Closed-form bounds for an acyclic C₁₂H₁₄ hydrocarbon in the Hubbard model

The molecule is C₁₂H₁₄, with the SMILES C=CC=CC(C=C)=CC(=C)C=C. Its 12 carbons, numbered in that order, have one π orbital each, and the 11 bonds are 1–2–…–7, 8–9–10, 11–12, 5–8 and 9–11. The Hamiltonian is H = −t Σ hᵢⱼ + U Σ nᵢ↑nᵢ↓, where hᵢⱼ = Σσ (c†ᵢσ cⱼσ + h.c.) hops along a bond. Here t = 1 and U = 6, so energies are in units of t.

We bracket E₀, the lowest energy of this finite lattice model with 12 π electrons, from the bond graph and its spectrum. Working figures are rounded, while bounds come from interval arithmetic.

Bounds are rounded outwards (lower ones down, upper ones up), and working figures to the nearest. Gaps and percentages come from the printed bounds.

The graph is bipartite, with the six atoms 1, 3, 5, 7, 9 and 12 on one sublattice and six on the other, so by Lieb's theorem the ground state has spin 0. Its adjacency matrix A has no zero eigenvalues, and the eigenvalues are ±x, where y = x² solves y⁶ − 11y⁵ + 43y⁴ − 73y³ + 53y² − 15y + 1 = 0. So x = 2.1284, 1.7448, 1.4505, 0.8466, 0.7147 and 0.3068. Dropping the repulsion gives E₀ ≥ −2Σx ≥ −14.384.

Langer and Mattis's bound splits H − 18 by spin, into two copies of Tσ + 1.5Σsᵢ(nᵢσ − ½), where Tσ is one spin's hopping and sᵢ = 2nᵢ,−σ − 1 = ±1 is conserved. With s the diagonal matrix of those signs, each is at least −½tr√(A² + 2.25 − 1.5(As + sA)). Changing sign on one sublattice reverses only the last term, so by concavity it can be dropped:
E₀ ≥ 18 − tr√(A² + 2.25) ≈ 18 − 2(2.6039 + 2.3009 + 2.0866 + 1.7224 + 1.6616 + 1.5311) = −5.8130, and the certified bound is E₀ ≥ −5.813.

Counting closed walks avoids the eigenvalues. From tr A² = 22, Jensen's inequality gives E₀ ≥ 18 − 12√(11/6 + 2.25) ≥ −6.249. The graph has 11 bonds, 12 two-bond paths, 12 three-bond paths and two three-armed stars, so tr A⁴ = 2×11 + 4×12 = 70 and tr A⁶ = 2×11 + 12×12 + 6×12 + 12×2 = 262. The Gauss rule with these moments of y = x² has nodes at the roots of 89y² − 401y + 216, 0.6255 and 3.8801, with weights 7.5466 and 4.4534. It can only overestimate √(y + 2.25), whose fourth derivative is negative, so E₀ ≥ −5.824, which recovers 97% of the 0.436 that Jensen lost.

For upper bounds, let the two spins fill the negative levels of −A with opposite staggered potentials ±Δ. At Δ = 2.7, with ω = √(x² + Δ²), each eigenvalue ±x contributes −x²/ω to the hopping energy and Δ/ω to the total staggered moment.

x | eigenvalues | ω | x²/ω | Δ/ω
2.1284 | 2 | 3.4380 | 1.3177 | 0.7853
1.7448 | 2 | 3.2147 | 0.9470 | 0.8399
1.4505 | 2 | 3.0650 | 0.6864 | 0.8809
0.8466 | 2 | 2.8296 | 0.2533 | 0.9542
0.7147 | 2 | 2.7930 | 0.1829 | 0.9667
0.3068 | 2 | 2.7174 | 0.0346 | 0.9936

The hopping energy is −6.8438, and the moment per atom is m = 0.90343. Each atom's double occupancy is (1 − mᵢ²)/4, and uneven moments only lower the total, so this spin-density wave's repulsion is at most 18(1 − m²) ≈ 3.3087, and E₀ ≤ −3.535. A self-consistent unrestricted determinant reaches −3.555, with |n↑ − n↓| = 0.95 (10), 0.94 (1, 7, 12), 0.90 (8), 0.89 (2, 3, 4, 6, 11) and 0.84 (5, 9) on the atoms in brackets.

A product of singlets puts the two-electron ground state on 1–2, 3–4, 5–8, 6–7, 9–10 and 11–12 (3 − √13 = −0.6056 each). The other five bonds average to zero, so E₀ ≤ −3.633.

With the product of singlets, −5.813 ≤ E₀ ≤ −3.633, a gap of 60% of that state's binding energy from separate atoms. Redoing the closed-form constructions at other U, with Δ retuned (to 0, the free determinant, for U ≤ 1), gives:

U | E₀ ≥ | ≤ spin-density wave | ≤ product of singlets | gap to the best of these
0.5 | −13.000 | −12.883 | −10.593 | 0.91%
1 | −11.827 | −11.383 | −9.369 | 3.9%
2 | −9.956 | −8.479 | −7.416 | 17%
4 | −7.420 | −5.082 | −4.970 | 46%
8 | −4.729 | −2.693 | −2.832 | 67%
16 | −2.628 | −1.367 | −1.477 | 78%